The least kinetic energy at given moments

(a) A state of a particle in three dimensions has ⟨1/r²⟩ = 5/38, ⟨1/r⟩ = 11/38, ⟨r⟩ = 87/19 and ⟨r²⟩ = 492/19. Bound the least possible value T of ‖∇ψ‖² for such a state, with ‖ψ‖ = 1.
(b) As in (a), with ⟨1/r²⟩ = 19/362, ⟨1/r⟩ = 71/362, ⟨r⟩ = 1137/181 and ⟨r²⟩ = 8412/181.

Bounds are rounded outwards (lower ones down, upper ones up). Gaps and percentages come from the rounded numbers as printed.

(a) Every real W(r) gives T ≥ ⟨div W − W²⟩, where div W = W′ + 2W/r. For W = ΣaᵢWᵢ that is a·b − a·Ma, with bᵢ = ⟨div Wᵢ⟩ and Mᵢⱼ = ⟨WᵢWⱼ⟩, and it is largest at Ma = b/2.

Take W₁ = 1:
  b₁ = ⟨2/r⟩ = 11/19
  M₁₁ = 1
The best field is W = 11/38, so T ≥ ((11/38)·(11/19))/2 = 121/1444 > 0.08379.

Add W₂ = r:
  b₂ = 3
  M₁₂ = ⟨r⟩ = 87/19
  M₂₂ = ⟨r²⟩ = 492/19
The best field is W = 21r/593 + 151/1186, so T ≥ ((151/1186)·(11/19) + (21/593)·3)/2 = 4055/45068 > 0.08997.

Add W₃ = 1/r:
  b₃ = ⟨1/r²⟩ = 5/38
  M₁₃ = ⟨1/r⟩ = 11/38
  M₂₃ = 1
  M₃₃ = ⟨1/r²⟩ = 5/38
The best field is W = 34r/1777 + 971/3554 − 438/(1777r), so T ≥ ((971/3554)·(11/19) + (34/1777)·3 − (438/1777)·(5/38))/2 > 0.09157.

The given moments are those of ψ = (1 + r)φ with φ = e^(−r/2), as follows from ⟨rⁿ⁺¹⟩/⟨rⁿ⟩ = n + 3 under φ². In those averages
  norm = ⟨r² + 2r + 1⟩ = 12 + 6 + 1 = 19
  kinetic = ⟨r²/4 − r/2 + 1/4⟩ = 3 − 3/2 + 1/4 = 7/4
so T ≤ (7/4)/19 = 7/76 < 0.09211.

So 0.09157 ≤ T ≤ 0.09211, a gap of 0.59% of the upper bound. The successive lower bounds 0.08379, 0.08997 and 0.09157 reach 91.0%, 97.7% and 99.41% of it.

(b) Take W₁ = 1:
  b₁ = ⟨2/r⟩ = 71/181
  M₁₁ = 1
The best field is W = 71/362, so T ≥ ((71/362)·(71/181))/2 = 5041/131044 > 0.03846.

Add W₂ = r:
  b₂ = 3
  M₁₂ = ⟨r⟩ = 1137/181
  M₂₂ = ⟨r²⟩ = 8412/181
The best field is W = 418r/10943 − 959/21886, so T ≥ (−(959/21886)·(71/181) + (418/10943)·3)/2 > 0.04870.

Add W₃ = 1/r:
  b₃ = ⟨1/r²⟩ = 19/362
  M₁₃ = ⟨1/r⟩ = 71/362
  M₂₃ = 1
  M₃₃ = ⟨1/r²⟩ = 19/362
The best field is W = 21801r/1055006 + 179639/1055006 − 279573/(527503r), so T ≥ ((179639/1055006)·(71/181) + (21801/1055006)·3 − (279573/527503)·(19/362))/2 > 0.05048.

The given moments are those of ψ = (1 + r + r²/2)φ with φ = e^(−r/2), as follows from ⟨rⁿ⁺¹⟩/⟨rⁿ⟩ = n + 3 under φ². In those averages
  norm = ⟨r⁴/4 + r³ + 2r² + 2r + 1⟩ = 90 + 60 + 24 + 6 + 1 = 181
  kinetic = ⟨r⁴/16 − r³/4 + r/2 + 1/4⟩ = 45/2 − 15 + 3/2 + 1/4 = 37/4
so T ≤ (37/4)/181 = 37/724 < 0.05111.

So 0.05048 ≤ T ≤ 0.05111, a gap of 1.2% of the upper bound. The successive lower bounds 0.03846, 0.04870 and 0.05048 reach 75%, 95.3% and 98.8% of it.